The quadrupole moment Θ_zz of triplet SbH from energy bounds alone

SbH has a bond of 1.72 Å, with z pointing from Sb to H. Ĥ is the Coulomb Hamiltonian of 6 electrons (18 more are frozen) in 9 orbitals: 4σ² 5σ² 3π² of Hartree–Fock (ROHF) in def2-TZVP (whose core potential replaces a further 28 electrons, not counted in the labels), and the 5 virtual combinations with the largest summed exchange integrals with them. Its rounded integrals define a finite-basis problem, not the continuum one. Energies are in mEh, with totals counted from E(ROHF) = −239.831 Eh. The spin-averaged Fock levels are 4σ −677, 5σ −410, 3π −145, 6σ 591, 2δ 783 and 4π 789. Percentages are uncertified weights of vectors in excitations i → a of the ROHF determinant (only the largest are listed).

ψ is the lowest of 852 ³A₂ states (in C₂v), and A is the quadrupole moment Θ_zz, ½Σq(3z² − r²) over all charges q, about the centre of nuclear charge (in ea₀²). Operators are projected on these states. Enclose ⟨A⟩ in ψ from the concavity of the lowest energy of Ĥ + λA, using a sharp floor under the second level and these trial states, found anew at each λ in fixed orbitals: configuration interaction truncated by excitation rank. Bounds are rounded outwards. Widths are taken from the printed bounds; other table entries, intermediate steps and diagnostics use unrounded values.

As exceptions, the worked example's bounds on ⟨A⟩, its δ, each λ* and ratios quoted in the text come from the printed numbers. The Ritz bound U is rounded up, and Temple's L down.

Shell by shell, ROHF gives 10.142 (nuclei and frozen electrons) − 2×1.811 (4σ) − 2×5.354 (5σ) + 2×1.942 (3π) ≈ −0.30. A's spectrum lies between A₋ = −20.2 and A₊ = 21.5. With ψ as a trial state, the lowest ³A₂ level of Ĥ + λ(A + 0.3) obeys E₀(λ) ≤ E₀(0) + λ(⟨A⟩ + 0.3). So ⟨A⟩ is enclosed by a Ritz bound U ≥ E₀(0) and Temple's L = E − σ²/(β − E) ≤ E₀(±λ), where E and σ are a trial state's mean energy and spread. β is the second level (at λ = 0, 89% 5σ → 6σ) rounded down, and is proved by an untimed Cholesky factorization after lifting the lowest state. λ is in mEh per ea₀².

CISD (108 functions) has U = −43.75. At λ = 10, L = −45.080 − 51.234²/(572 + 45.080) ≈ −49.34, so ⟨A⟩ ≥ −0.3 + (−49.34 + 43.75)/10 ≈ −0.9. At λ = −10, L = −46.924 − 51.252²/(531 + 46.924) ≈ −51.47, so ⟨A⟩ ≤ −0.3 + (−43.75 + 51.47)/10 ≈ 0.5.
λ | E | σ | β | L | ⟨A⟩
−50 | −106.27 | 78.4 | 402 | −118.36 | ≤ 1.2
−20 | −54.67 | 55.3 | 508 | −60.11 | ≤ 0.6
−10 | −46.92 | 51.3 | 531 | −51.47 | ≤ 0.5
−5 | −44.77 | 50.2 | 542 | −49.08 | ≤ 0.8
−2 | −44.03 | 49.9 | 548 | −48.25 | ≤ 2.0
0 | −43.76 | 49.9 | 552 | −47.94 | –
2 | −43.67 | 50.0 | 556 | −47.83 | ≥ −2.4
5 | −43.86 | 50.2 | 562 | −48.04 | ≥ −1.2
10 | −45.08 | 51.2 | 572 | −49.34 | ≥ −0.9
20 | −50.80 | 54.8 | 587 | −55.52 | ≥ −0.9
50 | −93.39 | 72.7 | 472 | −102.76 | ≥ −1.5

Summed over excited states, the uncertified curvature −E₀″(0) is χ = 2×0.838²/731 (48% 5σ → 6σ) + 2×1.21²/868 (56% 3π → 4π) + 2×3.56²/898 (77% 4σ → 6σ) + 2×2.40²/1014 (83% 4σ → 6σ) + … ≈ 0.0460. If the uncertainty δ = U − L(0) = 4.19 and χ stayed constant, ±λ would give a width of 2δ/λ + χλ, which is least, 1.2, at λ* = √(8.38/0.0460) ≈ 13. Of the actual 1.4, rounding aside, about 52% comes from the errors of L, 35% from curvature and the rest from the error of U.

For each trial space, trying round λ in a range set by λ*, the excitation gap and A's spread, and with the width in units of 0.0958, the distance from ROHF's −0.3044 to the uncertified true −0.2086:
trial | dimension | ms each | δ | λ* | best λ tried | lower | upper | width
ROHF | 1 | <0.1 | 130 | 75 | ±50 | −6 | 7 | 140
CIS | 15 | 0.3 | 110 | 69 | ±50 | −3.3 | 3.3 | 69
CISD | 108 | 0.8 | 4.2 | 13 | ±10 | −0.9 | 0.5 | 15
CISDT | 398 | 8 | 1.5 | 8.1 | ±10 | −0.58 | 0.18 | 7.9
CISDTQ | 720 | 36 | 0.0071 | 0.56 | ±0.5 | −0.235 | −0.182 | 0.55
CISDTQ5 | 840 | 50 | 0.00083 | 0.19 | ±0.2 | −0.218 | −0.199 | 0.20

From CISD to CISDTQ5, δ shrinks 5100-fold and the width 74-fold. The ROHF value, −0.3044, is first excluded by CISDTQ, and CISDTQ5 proves that correlation in this space raises ⟨A⟩ by 0.086 to 0.106 ea₀². ⟨A⟩ is negative, as CISDTQ is the first to prove. Of the uncertified shift, 0.0958, changes of occupation (chiefly 4σ −0.017, 5σ −0.025, 6σ +0.020, 2δ +0.015 and 4π +0.011) supply 0.0560. The other 0.0398 is off-diagonal, A_pq times the density matrix, with its largest terms from 4σ–6σ (2×2.85×0.00910 ≈ 0.052), 5σ–6σ (2×2.02×(−0.00419) ≈ −0.017) and 4σ–5σ (2×2.95×0.00146 ≈ 0.0086).

Varying Sb–H, with new orbitals but λ kept near its best value above, CISDTQ5 gives:
Sb–H | ROHF value | β − U | δ | λ | lower | upper
1.50 Å | −0.163 | 759 | 0.00051 | ±0.2 | −0.1024 | −0.0923
1.72 Å | −0.304 | 597 | 0.00083 | ±0.2 | −0.218 | −0.199
2.00 Å | −0.788 | 439 | 0.0015 | ±0.2 | −0.635 | −0.599
2.30 Å | −1.754 | 325 | 0.0025 | ±0.2 | −1.457 | −1.387
2.80 Å | −4.367 | 217 | 0.0051 | ±0.1 | −3.49 | −3.32

So ⟨A⟩ falls at each step from 1.50 Å to 2.80 Å.